Uncertainty principles compared for a quadratic-plus-quartic potential in three dimensions

(a) A particle in three dimensions has H = −∇² + V with V = r⁴ + 9r² (ħ²/2m = 1). E₀ is its lowest energy. Find which inequalities for the kinetic energy T bound E₀, and how well.
(b) E₀ is its lowest energy with angular momentum ℓ = 1. The rest is as in (a).
(c) E₀ is its lowest energy with angular momentum ℓ = 3. The rest is as in (a).

Bounds are rounded outwards (lower ones down, upper ones up). Gaps and percentages come from the rounded numbers as printed.

(a) The ground state has no node, so work among radial states. Here ∇²ψ = ψ″ + 2ψ′/r, with weight r².

The radial field r^q has divergence (q + 2)r^(q − 1), so Cauchy–Schwarz gives 4T⟨r^(2q)⟩ ≥ (q + 2)²⟨r^(q − 1)⟩². The power means ⟨r^k⟩^(1/k) grow with k.

Hardy, q = −1. T ≥ (1/4)⟨1/r²⟩, so H ≥ U = r⁴ + 9r² + 1/(4r²), and
  r²(U − 3) = r⁶ + 9r⁴ − 3r² + 1/4 = 9(r² − 1/6)² + r⁶ ≥ 0
gives E₀ ≥ 3.

Coulomb, q = 0. With s = 1/⟨1/r⟩, T ≥ 1/s², while ⟨r⁴⟩ ≥ s⁴ and ⟨r²⟩ ≥ s². So ⟨H⟩ ≥ F = s⁴ + 9s² + 1/s², and
  s²(F − 6) = s⁶ + 9s⁴ − 6s² + 1 = 9(s² − 1/3)² + s⁶ ≥ 0
gives E₀ ≥ 6.

Heisenberg, q = 1. With s = √⟨r²⟩, T ≥ 9/(4s²), while ⟨r⁴⟩ ≥ s⁴ and ⟨r²⟩ = s². So ⟨H⟩ ≥ F = s⁴ + 9s² + 9/(4s²), and
  s²(F − 55/6) = s⁶ + 9s⁴ − 55s²/6 + 9/4 = s²(s² − 1/2)² + 10(s² − 113/240)² + 191/5760 ≥ 0
gives E₀ ≥ 55/6 > 9.166.

Upper bound. The mean energy of any trial state is at least E₀. The state ψ = e^(−ar²/2) has ⟨rⁿ⁺²⟩/⟨rⁿ⟩ = (n + 3)/(2a), and kinetic energy 3a/2. So ⟨H⟩ = 3a/2 + 15/(4a²) + 27/(2a), which has a minimum near a = 3.25, and a = 13/4 gives E₀ ≤ 39/8 + 60/169 + 54/13 = 12687/1352 < 9.384.

So 9.166 ≤ E₀ ≤ 9.384, a gap of 2.3% of the zero-point energy. Numerically (uncertified) E₀ ≈ 9.3814. On the same scale the lower bounds 3.000, 6.000 and 9.166 miss it by 68%, 36% and 2.3%, and the upper by 0.028%.

(b) Writing ψ = rYf(r), with Y a spherical harmonic, makes f a radial function in 5 dimensions, with ∇²f = f″ + 4f′/r and weight r⁴.

The radial field r^q has divergence (q + 4)r^(q − 1), so Cauchy–Schwarz gives 4T⟨r^(2q)⟩ ≥ (q + 4)²⟨r^(q − 1)⟩².

Hardy, q = −1. T ≥ (9/4)⟨1/r²⟩, so H ≥ U = r⁴ + 9r² + 9/(4r²), and
  r²(U − 9) = r⁶ + 9r⁴ − 9r² + 9/4 = 9(r² − 1/2)² + r⁶ ≥ 0
gives E₀ ≥ 9.

Coulomb, q = 0. With s = 1/⟨1/r⟩, T ≥ 4/s², while ⟨r⁴⟩ ≥ s⁴ and ⟨r²⟩ ≥ s². So ⟨H⟩ ≥ F = s⁴ + 9s² + 4/s², and
  s²(F − 62/5) = s⁶ + 9s⁴ − 62s²/5 + 4 = (s² − 2/3)²(s² + 179/60) + (147/20)(s² − 38/63)² ≥ 0
gives E₀ ≥ 62/5 = 12.4.

Heisenberg, q = 1. With s = √⟨r²⟩, T ≥ 25/(4s²), while ⟨r⁴⟩ ≥ s⁴ and ⟨r²⟩ = s². So ⟨H⟩ ≥ F = s⁴ + 9s² + 25/(4s²), and
  s²(F − 125/8) = s⁶ + 9s⁴ − 125s²/8 + 25/4 = s²(s² − 3/4)² + (21/2)(s² − 37/48)² + 17/1536 ≥ 0
gives E₀ ≥ 125/8 = 15.625.

Upper bound. The state f = e^(−ar²/2) has ⟨rⁿ⁺²⟩/⟨rⁿ⟩ = (n + 5)/(2a), and kinetic energy 5a/2. So ⟨H⟩ = 5a/2 + 35/(4a²) + 45/(2a), which has a minimum near a = 3.33, and a = 10/3 gives E₀ ≤ 25/3 + 63/80 + 27/4 = 3809/240 < 15.871.

So 15.625 ≤ E₀ ≤ 15.871, a gap of 1.6% of the height above the bottom of the well. Numerically (uncertified) E₀ ≈ 15.8659. On the same scale the lower bounds 9.000, 12.400 and 15.625 miss it by 43%, 22% and 1.5%, and the upper by 0.032%.

(c) Writing ψ = r³Yf(r), with Y a spherical harmonic, makes f a radial function in 9 dimensions, with ∇²f = f″ + 8f′/r and weight r⁸.

The radial field r^q has divergence (q + 8)r^(q − 1), so Cauchy–Schwarz gives 4T⟨r^(2q)⟩ ≥ (q + 8)²⟨r^(q − 1)⟩².

Hardy, q = −1. T ≥ (49/4)⟨1/r²⟩, so H ≥ U = r⁴ + 9r² + 49/(4r²), and
  r²(U − 111/5) = r⁶ + 9r⁴ − 111r²/5 + 49/4 = r²(r² − 1)² + 11(r² − 58/55)² + 19/1100 ≥ 0
gives E₀ ≥ 111/5 = 22.2.

Coulomb, q = 0. With s = 1/⟨1/r⟩, T ≥ 16/s², while ⟨r⁴⟩ ≥ s⁴ and ⟨r²⟩ ≥ s². So ⟨H⟩ ≥ F = s⁴ + 9s² + 16/s², and
  s²(F − 51/2) = s⁶ + 9s⁴ − 51s²/2 + 16 = s²(s² − 1)² + 11(s² − 53/44)² + 7/176 ≥ 0
gives E₀ ≥ 51/2 = 25.5.

Heisenberg, q = 1. With s = √⟨r²⟩, T ≥ 81/(4s²), while ⟨r⁴⟩ ≥ s⁴ and ⟨r²⟩ = s². So ⟨H⟩ ≥ F = s⁴ + 9s² + 81/(4s²), and
  s²(F − 231/8) = s⁶ + 9s⁴ − 231s²/8 + 81/4 = s²(s² − 3/2)² + 12(s² − 83/64)² + 69/1024 ≥ 0
gives E₀ ≥ 231/8 = 28.875.

Upper bound. The state f = e^(−ar²/2) has ⟨rⁿ⁺²⟩/⟨rⁿ⟩ = (n + 9)/(2a), and kinetic energy 9a/2. So ⟨H⟩ = 9a/2 + 99/(4a²) + 81/(2a), which has a minimum near a = 3.49, and a = 7/2 gives E₀ ≤ 63/4 + 99/49 + 81/7 = 5751/196 < 29.342.

So 28.875 ≤ E₀ ≤ 29.342, a gap of 1.6% of the height above the bottom of the well. Numerically (uncertified) E₀ ≈ 29.3306. On the same scale the lower bounds 22.200, 25.500 and 28.875 miss it by 24%, 13% and 1.6%, and the upper by 0.039%.